Three proposed lower bounds for masses 3, 1 and 4 and charges −1, −1/2 and 12

In the 3D continuum (ħ = 1), three particles with masses 3, 1 and 4 and charges −1, −1/2 and 12 have
H = p₁²/6 + p₂²/2 + p₃²/8 + 1/(2r₁₂) − 12/r₁₃ − 6/r₂₃.
E is the bottom of the spectrum at zero total momentum.
Test these claims.
(a) With reduced masses the bare state is exp(−144r₁₃/7 − 4.8r₂₃), where ⟨r₁₂⟩ ≤ 0.3233. Bazley's projection gives E ≥ −4824/35 + min((1/2)/0.3233, 10.8).
(b) p₃² = (p₁ + p₂)² ≤ 2p₁² + 2p₂² decouples the particles, with masses 1.2 and 2/3. Dropping the repulsion, E ≥ −1.2·12²/2 − (2/3)·6²/2.
(c) Particle 1 has at least −864/7, and screens particle 2's attraction from 6 to 11/2, so E ≥ −864/7 − 0.8·(11/2)²/2.

Final and intermediate bounds are rounded outwards (lower ones down, upper ones up) unless marked otherwise, with their coefficients rounded in the safe direction and the masses around a fixed centre up. The gap comes from the printed bounds.

1. A trial state. Any state's mean energy bounds E from above. Put r₁₂ = x + y, r₁₃ = x + z, r₂₃ = y + z, with volume r₁₂r₁₃r₂₃ dx dy dz. For the weight exp(−αx − βy − γz), let Π = αβγ. In units of 1/Π³, the overlap (the integral of 1) is 2(α + β + γ)(αβ + αγ + βγ) − 4Π, and the integral of 1/r₁₂ is 2α²β² + (α + β + γ)Π. By parts, ψ = e^(−F) has ⟨p²⟩ = ⟨∇²F⟩/2. Take ψ = exp(−r₁₂/2 − 13r₁₃/2 − r₂₃).
ψ² has (α, β, γ) = (14, 3, 15), Π = 630 and overlap 2·32·297 − 4·630 = 16488. 1/r₁₂ gives 2·42² + 20160 = 23688, 1/r₁₃ gives 2·210² + 20160 = 108360 and 1/r₂₃ gives 2·45² + 20160 = 24210.
Then p₁² gives (1/2)·23688 + (13/2)·108360 = 716184, p₂² gives (1/2)·23688 + 24210 = 36054 and p₃² gives (13/2)·108360 + 24210 = 728550. The kinetic energy is (1/6)·716184 + (1/2)·36054 + (1/8)·728550 = 913839/4 and the net attraction is −(1/2)·23688 + 12·108360 + 6·24210 = 1433736.
Multiplying the exponents by λ gives ⟨H⟩ ≤ 13.85613λ² − 86.95633λ. At λ ≈ 3.138, E ≤ −86.95633²/(4·13.85613) ≤ −136.427.

2. A bound that holds. Since p₃² = (p₁ + p₂)² = 0.6p₁² − 3p₂²/2 + (5/2)(0.4p₁ + p₂)², the kinetic energy is at least that of masses 2.07 and 1.6 around a fixed centre. Without 1/(2r₁₂) the ground state is exp(−24.84r₁₃ − 9.6r₂₃), at −149.04 − 28.8 = −177.84, and the next level is 21.6 higher. The bare ground state has ⟨r₁₂⟩ = 3/49.68 + 3/19.2 − (3·24.84² + 7·24.84·9.6 + 3·9.6²)/(2·34.44³) ≤ 0.1702, so by Cauchy–Schwarz 1/(2r₁₂) is at least (1/2)/0.1702 times its projector. That lifts this one state and leaves the next level where it is.
E ≥ −177.84 + min((1/2)/0.1702, 21.6) ≥ −174.903.

3. The claims.
(a) comes to −136.283 (rounded down), and is false: the trial state lies at least 0.144 below it. That state isn't an eigenfunction without repulsion. The term (1/4)p₁·p₂ takes both signs, and a correlated state can make it negative.
(b) comes to −98.4, and is false: the trial state lies at least 38.027 below it. That raises the kinetic energy, where a lower bound has to lower it.
(c) comes to −135.529 (rounded down), and is false: the trial state lies at least 0.898 below it. By Newton's theorem 1/(2r₂₃) is the most that a spherical cloud can repel, so this is an upper bound.

Result: −174.903 ≤ E ≤ −136.427. The gap is 28.2% of the trial state's total binding, 136.427.